Order of two Bloch levels at k = (1/2, 1/2, 0) in a base-centred orthorhombic lattice with space group Cmcm

A particle in the infinite continuum has H = −∇² + V, with

V = −C₁ + 0.8 C₂
C₁ = cos x cos y
C₂ = sin 2y sin z

The coordinates are the phases bᵢ·r of the conventional cell's reciprocal basis, so ∇² = ∂x² + 0.75∂y² + 1.25∂z², with energies in units of ħ²b₁²/2m. Reciprocal vectors G = (h, j, l) have integer entries with h + j even, and |G|² = h² + 0.75j² + 1.25l².

At Bloch vector k = (1/2, 1/2, 0), sector A is even under (x, y, z) → (−x, −y, −z) and (x, y, −z + π). Sector B is even under (x, y, −z + π), and odd under (−x, −y, −z). Bound their lowest levels, E_A and E_B, and Δ = E_B − E_A.

Bounds are rounded outwards (lower ones down, upper ones up). Percentages, and bounds on Δ for this V, come from the printed numbers.

Term by term V ≥ −(1×1 + 0.8×1) = −1.8, and subdividing the cell proves V ≥ v = −1.58.

Sector A has symmetrized waves of kinetic energy 0.4375, 1.6875, 1.9375, …, of which ten are needed.

function | kinetic energy t | mean square
f₁ = cos(x/2 + y/2) | 0.4375 | 1/2
f₂ = sin(x/2 + y/2) sin z | 1.6875 | 1/4
f₃ = cos(x/2 − 3y/2) | 1.9375 | 1/2
f₄ = cos(3x/2 − y/2) | 2.4375 | 1/2
f₅ = sin(x/2 − 3y/2) sin z | 3.1875 | 1/4
f₆ = cos(3x/2 + 3y/2) | 3.9375 | 1/2
f₇ = cos(x/2 + 5y/2) | 4.9375 | 1/2
f₈ = sin(x/2 + 5y/2) sin z | 6.1875 | 1/4
f₉ = cos(3x/2 − 5y/2) | 6.9375 | 1/2
f₁₀ = sin(x/2 − 7y/2) sin z | 10.6875 | 1/4

C₁f₁ = (1/4) f₁ + (1/4) f₃ + (1/4) f₄ + (1/4) f₆
C₂f₁ = −(1/2) f₅ + (1/2) f₈
Vf₁ = −0.25 f₁ − 0.25 f₃ − 0.25 f₄ − 0.4 f₅ − 0.25 f₆ + 0.4 f₈
C₁f₃ = (1/4) f₁ + (1/4) f₄ + (1/4) f₇ + (1/4) f₉
C₂f₃ = (1/2) f₂ − (1/2) f₁₀
Vf₃ = −0.25 f₁ + 0.4 f₂ − 0.25 f₄ − 0.25 f₇ − 0.25 f₉ − 0.4 f₁₀

So f₁ has energy θ = 0.4375 − 0.25 = 0.1875, and squared couplings (after normalization) w₃ = 0.25² = 0.0625, w₄ = 0.25² = 0.0625, w₅ = 0.4²/2 = 0.08, w₆ = 0.25² = 0.0625 and w₈ = 0.4²/2 = 0.08. Orthogonal to f₁ and f₃, H ≥ t + v ≥ 1.6875 − 1.58 = 0.1075. So E = −0.048 is a lower bound if the Schur complement of H − E on f₁ and f₃ is nonnegative. Each other function lowers that by at most the product of its couplings over t + v − E, which leaves 1/2 × [[a, b], [b, c]], with
a = 0.2355 − 0.0625/0.9055 − 0.08/1.6555 − 0.0625/2.4055 − 0.08/4.6555 ≥ 0.0749
c = 1.9855 − 0.08/0.1555 − 0.0625/0.9055 − 0.0625/3.4055 − 0.0625/5.4055 − 0.08/9.1555 ≥ 1.3633
|b| = |−0.25 − 0.0625/0.9055| ≤ 0.3191
As a > 0 and ac ≥ b², E_A ≥ −0.048. From above, f₁ + u f₃ has energy (0.1875 − 0.5 u + 1.9375 u²)/(1 + u²), and u = 0.14 gives E_A ≤ 0.153.

Sector B starts at t = 0.4375, 1.6875, 1.9375, …, of which ten are needed.

function | t | mean square
g₁ = sin(x/2 + y/2) | 0.4375 | 1/2
g₂ = cos(x/2 + y/2) sin z | 1.6875 | 1/4
g₃ = sin(x/2 − 3y/2) | 1.9375 | 1/2
g₄ = sin(3x/2 − y/2) | 2.4375 | 1/2
g₅ = cos(x/2 − 3y/2) sin z | 3.1875 | 1/4
g₆ = sin(3x/2 + 3y/2) | 3.9375 | 1/2
g₇ = sin(x/2 + 5y/2) | 4.9375 | 1/2
g₈ = cos(x/2 + 5y/2) sin z | 6.1875 | 1/4
g₉ = sin(3x/2 − 5y/2) | 6.9375 | 1/2
g₁₀ = cos(x/2 − 7y/2) sin z | 10.6875 | 1/4

C₁g₁ = −(1/4) g₁ − (1/4) g₃ + (1/4) g₄ + (1/4) g₆
C₂g₁ = (1/2) g₅ − (1/2) g₈
Vg₁ = 0.25 g₁ + 0.25 g₃ − 0.25 g₄ + 0.4 g₅ − 0.25 g₆ − 0.4 g₈
C₁g₃ = −(1/4) g₁ + (1/4) g₄ − (1/4) g₇ + (1/4) g₉
C₂g₃ = −(1/2) g₂ + (1/2) g₁₀
Vg₃ = 0.25 g₁ − 0.4 g₂ − 0.25 g₄ + 0.25 g₇ − 0.25 g₉ + 0.4 g₁₀

Here θ = 0.4375 + 0.25 = 0.6875, and w₃ = 0.25² = 0.0625, w₄ = 0.25² = 0.0625, w₅ = 0.4²/2 = 0.08, w₆ = 0.25² = 0.0625 and w₈ = 0.4²/2 = 0.08. Keeping g₁ and g₃, with E = 0.06 below 1.6875 − 1.58:
a = 0.6275 − 0.0625/0.7975 − 0.08/1.5475 − 0.0625/2.2975 − 0.08/4.5475 ≥ 0.4526
c = 1.8775 − 0.08/0.0475 − 0.0625/0.7975 − 0.0625/3.2975 − 0.0625/5.2975 − 0.08/9.0475 ≥ 0.0753
|b| = |0.25 − 0.0625/0.7975| ≤ 0.1717
As a > 0 and ac ≥ b², E_B ≥ 0.06. From above, g₁ + u g₃ has energy (0.6875 + 0.5 u + 1.9375 u²)/(1 + u²), and u = −0.19 gives E_B ≤ 0.640.

So far −0.093 ≤ Δ ≤ 0.688, which leaves the order open. Now let P project on a sector's n functions of least kinetic energy, listed above or not. Ritz's upper bound ignores the rest. Schur's lower bound keeps the couplings to them, but lowers V to −1.58 among them. Aronszajn's lowers W = V + 1.58 ≥ 0 to WP(PWP)⁻¹PW, and also bounds the second level, which Temple's inequality needs.

sector | n | Ritz (upper) | Schur | Aronszajn | Temple | (upper − best lower)/splitting | time
A | 1 | 0.19 | −0.11 | −0.07 | no bound | 53% | 4 ms
A | 3 | 0.16 | −0.04 | −0.01 | −0.23 | 35% | 4 ms
A | 7 | 0.075 | 0.052 | 0.053 | 0.005 | 4.5% | 5 ms
A | 16 | 0.0587 | 0.0573 | 0.0573 | 0.0521 | 0.29% | 5 ms
A | 36 | 0.057589 | 0.057533 | 0.057534 | 0.057094 | 0.011% | 8 ms
A | 80 | 0.05753898 | 0.05753889 | 0.05753889 | 0.05753751 | 1.8×10⁻⁵% | 17 ms
B | 1 | 0.69 | 0.10 | 0.10 | no bound | 121% | 4 ms
B | 3 | 0.64 | 0.41 | 0.43 | −0.47 | 43% | 4 ms
B | 7 | 0.562 | 0.541 | 0.542 | 0.427 | 4.1% | 4 ms
B | 16 | 0.5483 | 0.5466 | 0.5466 | 0.5296 | 0.35% | 5 ms
B | 36 | 0.546994 | 0.546926 | 0.546928 | 0.545655 | 0.013% | 7 ms
B | 80 | 0.54693442 | 0.54693431 | 0.54693431 | 0.54693022 | 2.2×10⁻⁵% | 15 ms

Hence 0.48939533 ≤ Δ ≤ 0.48939553, and A is lower. Among all the levels at this k (uncertified), E_A is band 1 and E_B is band 2.

First-order perturbation theory gives Δ = 0.5. Second order gives 0.1875 − 0.0625/1.5 − 0.0625/2 − 0.08/2.75 − 0.0625/3.5 − 0.08/5.75 ≈ 0.0537 for A, which is provably too low, by about 0.78% of |Δ|. For B it gives 0.6875 − 0.0625/1.5 − 0.0625/2 − 0.08/2.75 − 0.0625/3.5 − 0.08/5.75 ≈ 0.5537, which is provably too high, by about 1.4% of |Δ|.

By Hellmann–Feynman, ⟨C⟩ is a level's slope in that term's amplitude. The means in the converged states are uncertified, and the last column is proved.

term | mean in f₁ | in state A | in g₁ | in state B | Δ without the term
C₁ | 1/4 | 0.42 | −1/4 | −0.05 | [−0.000001, 0.000001]
C₂ | 0 | −0.11 | 0 | −0.13 | [0.496, 0.497]